Density-matrix bounds for HMgSH as the orbital space grows

The model geometry is planar Cs, with these bond lengths in Å: Mg–S 2.32; Mg–H1 1.69; S–H2 1.34. Angles: S–Mg–H1 180°, H2–S–Mg 94°. H(M) is the Coulomb Hamiltonian of 10 electrons in the 5 highest filled orbitals of restricted Hartree–Fock/def2-SVP and the first M − 5 of their MP2 natural virtual orbitals, with 10 inner orbitals (8 a′, 2 a″) kept full. This finite model is defined by its integrals in double precision, and its lower bounds say nothing about the continuum.

Orbitals (Cs labels; main atomic weights; outer means beyond the valence shells):
1 (a′): mainly s; S 3s 76%, H2 1s 18%
2 (a′): σ(S–H2); S 3p 59%, H2 1s 27%
3 (a′): σ(Mg–S, Mg–H1); H1 1s 42%, Mg 3s 27%, S 3p 26%
4 (a′): σ(Mg–S, Mg–H1); S 3p 62%, H1 1s 30%
5 (a″): S 3pπ
6 (a′): σ*(S–H2); S 3p 35%, H2 1s 35%, non-valence 13%
7 (a′): σ*(Mg–S, Mg–H, S–H); Mg 3s 34%, S 3p 12%, H1 1s 10%, non-valence 29%
8 (a″): outer
9 (a′), 10 (a′), 11 (a″): outer S d

E(M) is its lowest singlet eigenvalue, in millihartree (mEh) from the Hartree–Fock determinant Φ, at −598.1349 hartree. How tight are the lower bounds at M = 6, 7, 8, 9, 10 and 11, and does a bound for one space hold in the next?

Energy bounds are rounded outwards (lower ones down, upper ones up), and the tabulated MP2, CCSD and CCSD(T) energies towards E. The gaps and percentages that follow come from the printed numbers, and are rounded up where marked ≤.

⟨H⟩ is linear in the one- and two-electron density matrices (the moments), so its minimum under conditions that every state obeys is a lower bound, here certified in interval arithmetic. The minimizing moments are called the optimum. With annihilators a, occupations n = a†a and their total N, ⟨B†B⟩ ≥ 0 for any linear combination B of monomials aa (D), a†a† (Q) or a†a (G). For aaa (T1) or a†aa (T2), the three-electron terms cancel in ⟨B†B + BB†⟩ ≥ 0. The moments are spin-invariant, and obey the sum rules ⟨X(N − 10)⟩ = ⟨XS_z⟩ = 0 for X = 1 or a†a.

The MP2 occupations of orbitals 6 to 11 are 0.025, 0.019, 0.017, 0.014, 0.012, 0.011. Full CI gives the trial states Ψ, which are numerically exact.
M | determinants | totally symmetric singlet functions | distinct moments | E ≤
6 | C(6,5)² = 36 | 16 | 237 | −12.7839
7 | C(7,5)² = 441 | 126 | 437 | −23.8342
8 | C(8,5)² = 3,136 | 616 | 616 | −40.8065
9 | C(9,5)² = 15,876 | 2,744 | 990 | −58.474
10 | C(10,5)² = 63,504 | 9,996 | 1,526 | −72.77
11 | C(11,5)² = 213,444 | 30,744 | 2,041 | −92.88

Lower bounds, each with its gap over the correlation energy −E(M) and its seconds (– was not run):
M | DQ | DQG | DQG+T1 | DQG+T1+T2
6 | −12.7840 (≤ 0.00079%, 0.1) | −12.7840 (≤ 0.00079%, 0.2) | −12.7840 (≤ 0.00079%, 0.4) | −12.7840 (≤ 0.00079%, 1.2)
7 | −48.0 (101%, 0.3) | −24.842 (4.2%, 0.5) | −24.593 (3.2%, 1.0) | −23.8407 (0.027%, 6.0)
8 | −156.1 (283%, 0.6) | −47.00 (15%, 0.9) | −43.08 (5.6%, 1.4) | −40.8806 (0.18%, 12)
9 | −295 (404%, 1.5) | −74.53 (27%, 2.0) | −63.89 (9.3%, 5.1) | −58.706 (0.40%, 38)
10 | −410 (463%, 2.4) | −95.0 (31%, 4.8) | −81.45 (12%, 9.6) | –
11 | −617 (564%, 5.0) | −122.5 (32%, 7.4) | −105.84 (14%, 16) | –
At M = 6 there are only two holes, for which Q is exact.

At M = 7 (moments are uncertified), the DQG optimum violates T2, for example on orbitals 2 [σ(S–H2)], 6 [σ*(S–H2)] and 7 [σ*(Mg–S, Mg–H, S–H)]. Take B₁ = a†₂↓a₇↑a₆↑, B₂ = a†₆↓a₇↑a₂↑, B₃ = a†₇↓a₆↑a₂↑ and B₄ = a†₇↓a₇↑a₂↑ (braces are anticommutators).
rounded mean of | Ψ | DQG
{B₁†, B₁} = (1−n₂↓)n₆↑n₇↑ + n₂↓(1−n₆↑)(1−n₇↑) = n₂↓ − n₂↓n₆↑ − n₂↓n₇↑ + n₆↑n₇↑ | 0.98102 | 0.98267
{B₂†, B₂} = n₂↑(1−n₆↓)n₇↑ + (1−n₂↑)n₆↓(1−n₇↑) | 0.01078 | 0.00986
{B₃†, B₃} = n₂↑n₆↑(1−n₇↓) + (1−n₂↑)(1−n₆↑)n₇↓ | 0.00314 | 0.00256
{B₄†, B₄} = n₂↑n₇↑(1−n₇↓) + (1−n₂↑)(1−n₇↑)n₇↓ | 0.00273 | 0.00176
{B₁†, B₂} = −[n₇↑ + (1−n₇↑)]a†₆↑a†₆↓a₂↓a₂↑ = −a†₆↑a†₆↓a₂↓a₂↑ | 0.08414 | 0.08640
{B₁†, B₃} = [n₆↑ + (1−n₆↑)]a†₇↑a†₇↓a₂↓a₂↑ = a†₇↑a†₇↓a₂↓a₂↑ | −0.01585 | −0.01205
{B₁†, B₄} = −[n₇↑ + (1−n₇↑)]a†₆↑a†₇↓a₂↓a₂↑ = −a†₆↑a†₇↓a₂↓a₂↑ | 0.02649 | 0.02596
{B₂†, B₃} = −[n₂↑ + (1−n₂↑)]a†₇↑a†₇↓a₆↓a₆↑ = −a†₇↑a†₇↓a₆↓a₆↑ | −0.00392 | −0.00356
{B₂†, B₄} = −[n₂↑n₇↑ − (1−n₂↑)(1−n₇↑)]a†₇↓a₆↓ = (1 − n₂↑ − n₇↑)a†₇↓a₆↓ | 0.00316 | 0.00253
{B₃†, B₄} = [n₂↑(1−n₇↓) − (1−n₂↑)n₇↓]a†₆↑a₇↑ = (n₂↑ − n₇↓)a†₆↑a₇↑ | −0.00132 | −0.00168
For B = B₁ − 9B₂ − 11B₃ − 8B₄, the last column gives ⟨B†B + BB†⟩ = 0.98267 + 81×0.00986 + 121×0.00256 + 64×0.00176 − 18×0.08640 + 22×0.01205 − 16×0.02596 − 198×0.00356 + 144×0.00253 − 176×0.00168 = −0.13797, against 0.26576 in Ψ. Alone, this 4×4 block gives E ≥ −24.819, closing 2.3% of the gap.

At M = 8, the DQG optimum violates T1, for example on orbitals 2 [σ(S–H2)], 5 [S 3pπ], 6 [σ*(S–H2)] and 7 [σ*(Mg–S, Mg–H, S–H)]. Take B₁ = a₆↑a₅↑a₂↑ and B₂ = a₇↑a₅↑a₂↑.
rounded mean of | Ψ | DQG
{B₁†, B₁} = n₂↑n₅↑n₆↑ + (1−n₂↑)(1−n₅↑)(1−n₆↑) = 1 − n₂↑ − n₅↑ − n₆↑ + n₂↑n₅↑ + n₂↑n₆↑ + n₅↑n₆↑ | 0.0043 | 0.0029
{B₂†, B₂} = n₂↑n₅↑n₇↑ + (1−n₂↑)(1−n₅↑)(1−n₇↑) | 0.0043 | 0.0025
{B₁†, B₂} = [n₂↑n₅↑ − (1−n₂↑)(1−n₅↑)]a†₆↑a₇↑ = −(1 − n₂↑ − n₅↑)a†₆↑a₇↑ | −0.0025 | −0.0038
In the last column the cross term's size exceeds the Cauchy–Schwarz limit √(0.0029×0.0025) = 0.0027. For B = B₁ + B₂, ⟨B†B + BB†⟩ = 0.0029 + 0.0025 − 2×0.0038 = −0.0022, against 0.0036 in Ψ. Alone, this 2×2 block gives E ≥ −46.91, closing 1.5% of the gap.

At M = 8, the DQG optimum violates T2, for example on orbitals 4 [σ(Mg–S, Mg–H1)], 5 [S 3pπ], 7 [σ*(Mg–S, Mg–H, S–H)] and 8 [outer]. Take B₁ = a†₈↓a₈↑a₇↑ and B₂ = a†₄↓a₈↑a₅↑.
rounded mean of | Ψ | DQG
{B₁†, B₁} = n₇↑n₈↑(1−n₈↓) + (1−n₇↑)(1−n₈↑)n₈↓ = n₈↓ + n₇↑n₈↑ − n₇↑n₈↓ − n₈↑n₈↓ | 0.0046 | 0.0039
{B₂†, B₂} = (1−n₄↓)n₅↑n₈↑ + n₄↓(1−n₅↑)(1−n₈↑) | 0.0023 | 0.0012
{B₁†, B₂} = [n₈↑ + (1−n₈↑)]a†₄↓a†₇↑a₈↓a₅↑ = a†₄↓a†₇↑a₈↓a₅↑ | −0.0017 | −0.0034
In the last column the cross term's size exceeds the Cauchy–Schwarz limit √(0.0039×0.0012) = 0.0022. For B = B₁ + B₂, ⟨B†B + BB†⟩ = 0.0039 + 0.0012 − 2×0.0034 = −0.0017, against 0.0035 in Ψ. Alone, this 2×2 block gives E ≥ −46.85, closing 2.4% of the gap.

At M = 9, the DQG optimum violates T1, for example on orbitals 2 [σ(S–H2)], 6 [σ*(S–H2)] and 9 [outer S d]. For B = a₉↑a₆↑a₂↑, {B†, B} = n₂↑n₆↑n₉↑ + (1−n₂↑)(1−n₆↑)(1−n₉↑) = 1 − n₂↑ − n₆↑ − n₉↑ + n₂↑n₆↑ + n₂↑n₉↑ + n₆↑n₉↑ has the mean 0.0013 in Ψ, but −0.0010 in that optimum. Alone, this inequality gives E ≥ −74.45, closing 0.5% of the gap.

The best bounds enclose the fall in E at each step. The last two columns name the first trial state that lies below the smaller space's lower bound.
step | at least | at most | undercuts DQG | undercuts DQ
6 → 7 | −12.7840 − (−23.8342) = 11.0502 | −12.7839 − (−23.8407) = 11.0568 | M = 7 | M = 7
7 → 8 | −23.8407 − (−40.8065) = 16.9658 | −23.8342 − (−40.8806) = 17.0464 | M = 8 | M = 9
8 → 9 | −40.8806 − (−58.474) = 17.5934 | −40.8065 − (−58.706) = 17.8995 | M = 9 | none here
9 → 10 | −58.706 − (−72.77) = 14.064 | −58.474 − (−81.45) = 22.976 | M = 11 | none here
10 → 11 | −81.45 − (−92.88) = 11.43 | −72.77 − (−105.84) = 33.07 | none here | none here
So a bound does not carry over: the best one for M = 6, 7, 8, 9 or 10 is provably false in the next space.

Floating-point approximations, and the side of E(M) on which the bounds put them:
M | MP2 | CCSD | CCSD(T)
6 | −9.0 above | −12.7840 undecided | −12.7840 undecided
7 | −17.4 above | −23.781 above | −23.8177 above
8 | −31.7 above | −40.56 above | −40.732 above
9 | −48.0 above | −57.89 above | −58.302 above
10 | −59.9 above | −71.99 above | −72.55 above
11 | −79.6 above | −91.74 above | −92.59 above
With all 31 virtual orbitals, MP2 gives −167.3.